A gap from dropping squares of the density: two C–H σ bonds of bicyclo[1.1.1]pentane

Bicyclo[1.1.1]pentane (C₅H₈, SMILES C1C2CC1C2, with its heavy atoms numbered from the left). Bond lengths in Å: C1–H6, C1–H7 1.09. We keep 4 electrons in 4 delocalized RHF/6-31G* orbitals, named by their main parts, and freeze the other 34. Filled in the mean field: 1 = σ(C1–H6) + σ(C1–H7), 2 = σ(C1–H6) − σ(C1–H7). Empty: 3 = σ*(C1–H6) + σ*(C1–H7), 4 = σ*(C1–H6) − σ*(C1–H7).
H = Σ h_pq E_pq + ½ Σ (pq|rs) (E_pq E_rs − δ_qr E_ps), where E_pq = a†_p↑ a_q↑ + a†_p↓ a_q↓. It is defined by these rounded integrals, in millihartree, with h_pq = h_qp and (pq|rs) = (qp|rs) = (rs|pq). Any others are small, and are set to zero.
h11 = −2286, h22 = −2006, h33 = −1308, h44 = −1219, h13 = −232, h24 = −126
(11|11) = 598, (11|22) = 535, (11|33) = 563, (11|44) = 520, (22|22) = 530, (22|33) = 512, (22|44) = 525, (33|33) = 564, (33|44) = 516, (44|44) = 560
(12|12) = 148, (13|13) = 117, (14|14) = 51, (23|23) = 71, (24|24) = 116, (34|34) = 105
(11|13) = 89, (11|24) = 28, (22|13) = 41, (22|24) = 38, (33|13) = 74, (33|24) = 15, (44|13) = 52, (44|24) = 67
(12|14) = −32, (12|23) = −61, (12|34) = 112, (13|24) = 82, (14|23) = 54, (14|34) = −41, (23|34) = −64

The aim is a proved window on the lowest singlet level of one symmetry, with a gap that comes from an operator below H whose levels can be written down. The exact low levels and their states were computed first, by diagonalization. No proof relies on them, but they were used to pose the problem, and help to choose the symmetry, where to start, which bounds to try or keep and when to stop. A ket such as |2u0d⟩ is the normalized, spin-adapted configuration with those occupations n1, n2, …, where u and d are single electrons that raise and lower the running spin by ½ (Condon–Shortley phases, creators in orbital order). Numbers are shown rounded, so 0.00 need not be exactly zero, and bounds are rounded outwards. Any number whose inputs aren't all shown comes from unrounded values, and a list of the lowest or largest may stop within a tie.

Setting up
Every term of H conserves the parity of n2 + n4. E₁ ≤ E₂ ≤ … are the levels of H on the 12 singlet configurations of 4 electrons with n2 + n4 even.
Measure energies from ⟨2200|H|2200⟩ = 2h11 + 2h22 + (11|11) + (22|22) + 4(11|22) − 2(12|12) = −2·2286 − 2·2006 + 598 + 530 + 4·535 − 2·148 = −5612. The mean field of |2200⟩, F_pq = h_pq + Σ_r n_r [(pq|rr) − ½(pr|rq)], has F11 = −766, F22 = −554, F33 = 654 and F44 = 704.
The lowest diagonal energies:
  |2200⟩ at 0
  ⟨2u0d|H|2u0d⟩ = F44 − F22 − (22|44) + 2(24|24) = 704 + 554 − 525 + 2·116 = 965
  ⟨u2d0|H|u2d0⟩ = F33 − F11 − (11|33) + 2(13|13) = 654 + 766 − 563 + 2·117 = 1091
  |2020⟩ at 1604, |2002⟩ at 1738

A trial state for E₁
Let ψ be the normalized lowest state in a trial space of selected configurations, with the mean μ (an upper bound), the residual r = (H − μ)ψ and the variance σ² = |r|². Select |2200⟩. Then μ = 0.0 and σ² = 55600. Adding a configuration f, with residual r and Δ = H_ff − μ, should lower μ by the second-order gain √(Δ²/4 + r²) − Δ/2 ≈ r²/Δ. Each addition cancels its share of σ², but brings new residuals.
Candidates to add:
  |2020⟩: r = 71, Δ = 1604, gain 3.1, share 9%
  |2002⟩: r = 116, Δ = 1738, gain 7.7, share 24%
  |udud⟩: r = −136, Δ = 2039.5, gain 9.0, share 33%
  |0220⟩: r = 117, Δ = 1984, gain 6.9, share 25%
Add |2002⟩, |udud⟩ and |0220⟩, the best three of these for μ. Then μ = −25.98 and σ² = 7730. If the first level is E and the second is at least β > μ, then ⟨(H − E)(H − β)⟩ ≥ 0 gives Temple's bound E ≥ μ − σ²/(β − μ), whose last term is the loss.

Dropping every square
For any occupations ν, put ρ_pp = n_p − ν_p and, for p < q, ρ_pq = E_pq + E_qp. With a and b running over these pairs, H = c + Σ u_a ρ_a + W, where W = ½ Σ (a|b) ρ_a ρ_b and u_pq = h_pq + Σ_r [ν_r (pq|rr) − ½(pr|rq)]. Any part of W with a positive definite matrix is a sum of squares and can be dropped, as in Onsager's argument.
Take ν from |2200⟩, so that u_pq = F_pq + ½ Σ_r (ν_r − 1)(pr|rq):
  u11 = −766 + ½(598 + 148 − 117 − 51) = −477
  u22 = −554 + ½(148 + 530 − 71 − 116) = −308.5
  u33 = 654 + ½(117 + 71 − 564 − 105) = 413.5
  u44 = 704 + ½(51 + 116 − 105 − 560) = 455
  u13 = −2.5, u24 = 1.5
There W has the mean ½ Σ (pq|pq)⟨ρ_pq²⟩ = 117 + 51 + 71 + 116 = 355, so c = −355. The matrix (a|b) is positive definite, by an exact check, so W ≥ 0. That leaves the one-electron operator 1216 + Σ u_pq E_pq. Rotating the orbitals within each symmetry to diagonalize u turns its diagonal into −477.0, −308.5, 413.5 and 455.0. The lowest fillings in this sector:
  2200, one singlet: 1216 − 2·477.0 − 2·308.5 = −355.0
  2101, one singlet: −355.0 + 308.5 + 455.0 = 408.5
  1210, one singlet: −355.02 + 477.0 + 413.5 = 535.5
So E₁ ≥ −356 and E₂ ≥ 408. With β = 408, E₁ ≥ −25.98 − 7730/434 = −43.8.

Keeping the Coulomb terms
For a diagonal bound, keep back C = ½κ Σ (pp|qq) ρ_pp ρ_qq − ½η Σ ρ_pp² from W, and borrow ½ε ρ_pq² for each p < q, with ε large enough that the rest is positive definite given Σ ρ_pp = 0. Since ρ_pq is at most m = 2 − |n_p + n_q − 2| in size, H is at least the diagonal B = c + Σ u_pp ρ_pp + C − Σ |u_pq| m − ½ε Σ m². Scan 21 pairs of κ and η. With β for level 2 of B, these rows have the best pair and some others:
  κ = 0 and η = 0: ε = 0, β = 400.5
  κ = 0.5 and η = 0: ε = 33, β = 212.5
  κ = 0.8 and η = 0: ε = 172.5, β = −733
  κ = 1 and η = 5: ε = 418, β = −3678
  κ = 1 and η = 10: ε = 192, β = −976
  κ = 1 and η = 20: ε = 79, β = −73.5
  κ = 1 and η = 40: ε = 22.5, β = 245.5
With κ = 0 and η = 0, an exact check allows ε = 0, and B is lowest in this sector for these occupations:
  2200, one singlet: −355 + 0 + 0 − 8 + 0 = −363
  2101, one singlet: −355 + 763.5 + 0 − 8 + 0 = 400.5
  1210, one singlet: −355 + 890.5 + 0 − 8 + 0 = 527.5
So E₁ ≥ −363 and E₂ ≥ 400. With β = 400, E₁ ≥ −25.98 − 7730/426 = −44.2.

Giving the squares back to the lowest configurations
On |2200⟩, |2u0d⟩ and |u2d0⟩, B is −363, 400.5 and 527.5, whereas H_ff is 0, 965 and 1091. On the rest, B ≥ 1088. Of five such sets of lowest configurations that were tried, this one best combines a wide gap with a small matrix.
Let i and j run over a model space, and on the span of the other configurations let H be at least a diagonal matrix with entries b_f > e. Completing the square in their amplitudes folds them into the effective Hamiltonian M_ij = H_ij − Σ_f H_if H_fj/(b_f − e) (Löwdin's partitioning). As H − e has no more negative eigenvalues than M − e, and M falls as e rises, level k is at least the lesser of e and M's k-th eigenvalue.
Fold into |2200⟩, |2u0d⟩ and |u2d0⟩, with b_f = B_f and e = 860. This e is a round value near the best one, which was found numerically. The largest terms:
  |2020⟩: couplings 71, −91, 86; H_ff = 1604, b_f − e = 229
  |2002⟩: couplings 116, 41, 0; H_ff = 1738, b_f − e = 304
  |udud⟩: couplings −136, −22, 32; H_ff = 2039.5, b_f − e = 431
  |u0d2⟩: couplings 0, 110, 116; H_ff = 2736, b_f − e = 1194.5
  |0220⟩: couplings 117, 0, −21; H_ff = 1984, b_f − e = 558
Then:
  M11 = 0 − 116²/304 − 136²/431 − 117²/558 − … = −143
  M22 = 965 − 91²/229 − 117²/1321.5 − 110²/1194.5 − … = 899
  M33 = 1091 − 86²/229 − 116²/1194.5 − 110²/1321.5 − … = 1028
  M23 = 52 + 91·86/229 − 110·116/1194.5 − 117·110/1321.5 + … = 72
  M13 = 0 − 71·86/229 + 136·32/431 + 51·58/649 + … = −10
M's lower triangle:
  |2200⟩: −143
  |2u0d⟩: 3, 898.7
  |u2d0⟩: −10, 71.9, 1028.5
Its eigenvalues are −143, 867 and 1060.5. So E₂ ≥ 860. With β = 860, E₁ ≥ −25.98 − 7730/886 = −34.8.
Keeping squares within bonds was also tried, but no square gains enough to keep.

Improving the trial state for E₁
Candidates to add:
  |2020⟩: r = 0.9927·71 + 0.0746·170 − 0.0631·148 − 0.0713·105 = 66.3, Δ = 1630, gain 2.7, share 57%
  |uudd⟩: r = −0.993·48.5 + 0.071·142 + 0.063·142 + 0.075·96 = −22, Δ = 1914, gain 0.25, share 6%
  |0202⟩: r = 0.9927·51 + 0.0746·170 − 0.0713·148 − 0.063·105 = 46.1, Δ = 2146, gain 0.99, share 27.5%
  |0022⟩: r = −0.075·136 − 0.071·117 − 0.063·116 = −26, Δ = 3562, gain 0.19, share 9%
Add |2020⟩ and |0202⟩, the best two of these for the window. Then μ = −29.78 and σ² = 1700. So E₁ ≥ −29.779 − 1701/890 = −31.70. From here, aim for a window of at most 1 on E₁.
Candidates to add:
  |uudd⟩: r = −28.6, Δ = 1918, gain 0.43, share 48%
  |u0d2⟩: r = −5.16, Δ = 2766, gain 0.0096, share 2%
  |0022⟩: r = −29.2, Δ = 3566, gain 0.24, share 50%
This step's goal is to bring the window on E₁ below 0.92. Steps of one configuration were tried first, but the best falls short of that. Add |uudd⟩ and |0022⟩, the best two of these for the window. Then μ = −30.461 and σ² = 39.6. So E₁ ≥ −30.4609 − 39.6/890 = −30.506.

Result
So E₁ lies in [−30.506, −30.46], a window of 0.046. Diagonalization gives E₁ = −30.4774 and E₂ = 913 (computed).
Temple's loss with each β, for the states with σ² = 7730 and 39.6:
  no squares kept, β = 408: 18 and 0.090
  Coulomb terms, β = 400: 18 and 0.092
  folding, β = 860: 8.7 and 0.044
  the exact E₂, β = 913: 8.2 and 0.042

A second case: one C–C σ bond and one C–H σ bond of bicyclo[1.1.1]pentane with its C2–C5 bond stretched to 1.70 Å

Bicyclo[1.1.1]pentane (C₅H₈, SMILES C1C2CC1C2, with its heavy atoms numbered from the left), with its C2–C5 bond stretched from 1.54 to 1.70 Å. Bond lengths in Å: C2–H8 1.08. We keep 4 electrons in 4 localized RHF/6-31G orbitals, and freeze the other 34. Filled in the mean field: 1 = σ(C2–H8), 2 = σ(C2–C5). Empty: 3 = σ*(C2–C5), 4 = σ*(C2–H8).
Now H has these integrals:
h11 = −2123, h22 = −1894, h33 = −1308, h44 = −1197, h12 = −99, h13 = −48, h14 = −164, h23 = −216, h24 = −30, h34 = −43
(11|11) = 694, (11|22) = 377, (11|33) = 399, (11|44) = 649, (22|22) = 595, (22|33) = 560, (22|44) = 381, (33|33) = 572, (33|44) = 405, (44|44) = 658
(12|12) = 17, (13|13) = 26, (14|14) = 158, (23|23) = 154, (24|24) = 15, (34|34) = 22
(11|12) = 7, (11|13) = −6, (11|14) = 12, (11|23) = 117, (11|24) = 22, (11|34) = 1, (22|12) = 22, (22|13) = 33, (22|14) = 82, (22|23) = 2, (22|24) = −3, (22|34) = 7, (33|12) = 15, (33|13) = 24, (33|14) = 95, (33|23) = 7, (33|24) = −6, (44|12) = 3, (44|13) = −7, (44|14) = −2, (44|23) = 119, (44|24) = 17, (44|34) = −5
(12|13) = 19, (12|14) = 11, (12|23) = 12, (12|24) = 12, (12|34) = 15, (13|14) = 5, (13|23) = −2, (13|24) = 13, (13|34) = 19, (14|23) = 43, (14|24) = −8, (14|34) = −11, (23|24) = 8, (23|34) = −8, (24|34) = 16

The aim is a proved window on the lowest singlet level, with a gap that comes from an operator below H whose levels can be written down. Again the exact levels and states were used to pose the problem, and help to choose where to start, which bounds to try or keep and when to stop.

Setting up
E₁ ≤ E₂ ≤ … are the levels of H on the 20 singlet configurations of 4 electrons.
Measure energies from ⟨2200|H|2200⟩ = 2h11 + 2h22 + (11|11) + (22|22) + 4(11|22) − 2(12|12) = −2·2123 − 2·1894 + 694 + 595 + 4·377 − 2·17 = −5271. The mean field of |2200⟩ has F11 = −692, F22 = −562, F33 = 430, F44 = 690, F12 = −70 and F34 = −40, with the rest at most 1 in size.
The lowest diagonal energies:
  |2200⟩ at 0
  ⟨2ud0|H|2ud0⟩ = F33 − F22 − (22|33) + 2(23|23) = 430 + 562 − 560 + 2·154 = 740 (σ(C2–C5) → σ*(C2–C5))
  ⟨u2d0|H|u2d0⟩ = F33 − F11 − (11|33) + 2(13|13) = 430 + 692 − 399 + 2·26 = 775 (σ(C2–H8) → σ*(C2–C5))
  |2u0d⟩ at 901, |u20d⟩ at 1049, |2020⟩ at 1219

A trial state for E₁
Select |2200⟩. Then μ = 0.0 and σ² = 55700.
Candidates to add:
  |2020⟩ (σ(C2–C5)² → σ*(C2–C5)²): r = 154, Δ = 1219, gain 19, share 43%
  |uudd⟩: r = 52, Δ = 1657.5, gain 1.6, share 5%
  |udud⟩: r = −56, Δ = 1382.5, gain 2.3, share 6%
  |0202⟩ (σ(C2–H8)² → σ*(C2–H8)²): r = 158, Δ = 1836, gain 13, share 45%
Add |2020⟩ and |0202⟩, the best two of these for μ. Then μ = −32.3 and σ² = 6780.

Dropping every square
Take ν from |2200⟩, so that u_pq = F_pq + ½ Σ_r (ν_r − 1)(pr|rq):
  u11 = −692 + ½(694 + 17 − 26 − 158) = −428.5
  u22 = −562 + ½(17 + 595 − 154 − 15) = −340.5
  u33 = 430 + ½(26 + 154 − 572 − 22) = 223
  u44 = 690 + ½(158 + 15 − 22 − 658) = 436.5
  u12 = −50.5, u13 = −3.5, u14 = 3.5, u24 = −0.5, u34 = −31
There W has the mean ½ Σ (pq|pq)⟨ρ_pq²⟩ = 26 + 158 + 154 + 15 = 353, so c = −353. The matrix (a|b) is positive definite, by an exact check, so W ≥ 0. That leaves the one-electron operator 1185 + Σ u_pq E_pq. Rotating the orbitals to diagonalize u turns its diagonal into −451.5, −317.5, 218.6 and 440.9. The lowest fillings in this sector:
  2200, one singlet: 1185 − 2·451.5 − 2·317.53 = −353.1
  2110, one singlet: −353.06 + 317.53 + 218.6 = 183.1
  1210, one singlet: −353.1 + 451.5 + 218.6 = 317.0
So E₁ ≥ −354 and E₂ ≥ 183. With β = 183, E₁ ≥ −32.3 − 6780/215 = −63.9.

Keeping squares within bonds
To keep more, split the orbitals into pieces, and keep back from W some squares within single pieces. Borrow ½ε ρ_pq² for each pair across pieces, with ε the least whole number that makes the rest positive definite given Σ ρ_pp = 0. For such a pair u ρ_pq − ½ε ρ_pq² ≥ −(|u| + ε) m, where m can be n_p + n_q, 2 or 4 − n_p − n_q, and we take these for ν_p + ν_q below, at and above 2. What remains is a sum of independent pieces, whose levels add.
The pieces are (1,4) and (2,3). With nothing kept, ε = 0 and level 2 is β = 121, with the second singlet of (2,3). Each round scans a grid of multiples for each square, and a grid of changes to all of them at once. Each row is the best of one scan.
Changing these multiples of squares, with any others as they were (a negative one is borrowed):
  35ρ14²: ε = 1, β = 182
  30ρ23²: ε = 1, β = 233
  −75(ρ11 + ρ44)²: ε = 0, β = 121
  25ρ14², 25ρ23² and 10(ρ11 + ρ44)²: ε = 0, β = 269
Keep 25ρ14², 25ρ23² and 10(ρ11 + ρ44)². Level 2 then has one electron in (1,4) and three electrons in (2,3). Another round finds nothing worth keeping.
Keeping 25ρ14² + 25ρ23² + 10(ρ11 + ρ44)², an exact check allows ε = 0. The pairs across pieces take c to −361 and the u_pp to −378, −290, 192 and 405.5. Each piece's levels, for 0, 1, 2, … electrons:
  (1,4): 796; 413, 1197; singlets 48, 883, 1619 and triplet 783.5; 440, 1224; 851
  (2,3): 580; 315, 797; singlets 47, 582, 1017 and triplet 482; 217, 699; 384
The lowest sums that can be a singlet:
  nothing excited: −361 + 48.4 + 47.4 = −265.2
  one electron in (1,4) and three electrons in (2,3): −361 + 412.98 + 217 = 268.98
  the second singlet of (2,3): −361 + 48.4 + 582 = 269.4
So E₁ ≥ −266 and E₂ ≥ 268. With β = 268, E₁ ≥ −32.31 − 6784/300.3 = −55.0.
Keeping the Coulomb terms was also tried, but no try beats the β = 118 of a diagonal bound without them (computed), so it isn't used. Treating the lowest few configurations exactly was also tried, and gives β = 615 in the best try (computed), but the simpler bounds above are kept.

Improving the trial state for E₁
Candidates to add:
  |20ud⟩: r = 0.989·11 + 0.12·65 = 19, Δ = 1585, gain 0.23, share 5%
  |uudd⟩ (σ(C2–H8) σ(C2–C5) → σ*(C2–C5) σ*(C2–H8)): r = 0.989·52 − 0.12·74 − 0.084·74 = 36, Δ = 1690, gain 0.77, share 19%
  |udud⟩: r = −0.989·56 + 0.12·13 + 0.084·13 = −53, Δ = 1415, gain 2.0, share 41%
  |ud02⟩: r = 0.989·11.3 + 0.0836·89 = 18.6, Δ = 1831, gain 0.19, share 5%
  |0220⟩: r = 0.989·26 − 0.12·17 − 0.084·22 = 22, Δ = 1998, gain 0.24, share 7%
  |0022⟩ (σ(C2–H8)² σ(C2–C5)² → σ*(C2–C5)² σ*(C2–H8)²): r = −0.12·158 − 0.084·154 = −32, Δ = 3099, gain 0.33, share 15%
Add all but |20ud⟩ and |ud02⟩, the best four of these for the window. Then μ = −35.38 and σ² = 965. So E₁ ≥ −35.38 − 965/303 = −38.57. From here, aim for a window of at most 0.5 on E₁.
The largest |r| are 16 on |ud02⟩, 16 on |20ud⟩ and 12 on |2002⟩. Totals above each cut:
  above 10: four configurations, gain 0.46, share 82%
  above 3: 10 configurations, gain 0.57, share 99.8%
  above 0.05: 13 configurations, gain 0.57, share 100%
This step's goal is to bring the window on E₁ below 0.46. Of the cuts on |r| that were tried (10, 5 and 3), take the highest that meets the goal. Add all above 5, and then any whose new residuals are above it, which takes the trial space from seven to 13 configurations. Then μ = −35.933 and σ² = 46.0. So E₁ ≥ −35.9326 − 46.05/304 = −36.085.

Result
So E₁ lies in [−36.085, −35.932], a window of 0.153. Diagonalization gives E₁ = −35.9610 and E₂ = 656 (computed).
Temple's loss with each β, for the states with σ² = 6780 and 46.0:
  no squares kept, β = 183: 31.5 and 0.21
  squares within bonds, β = 268: 23 and 0.15
  the exact E₂, β = 656: 9.9 and 0.0665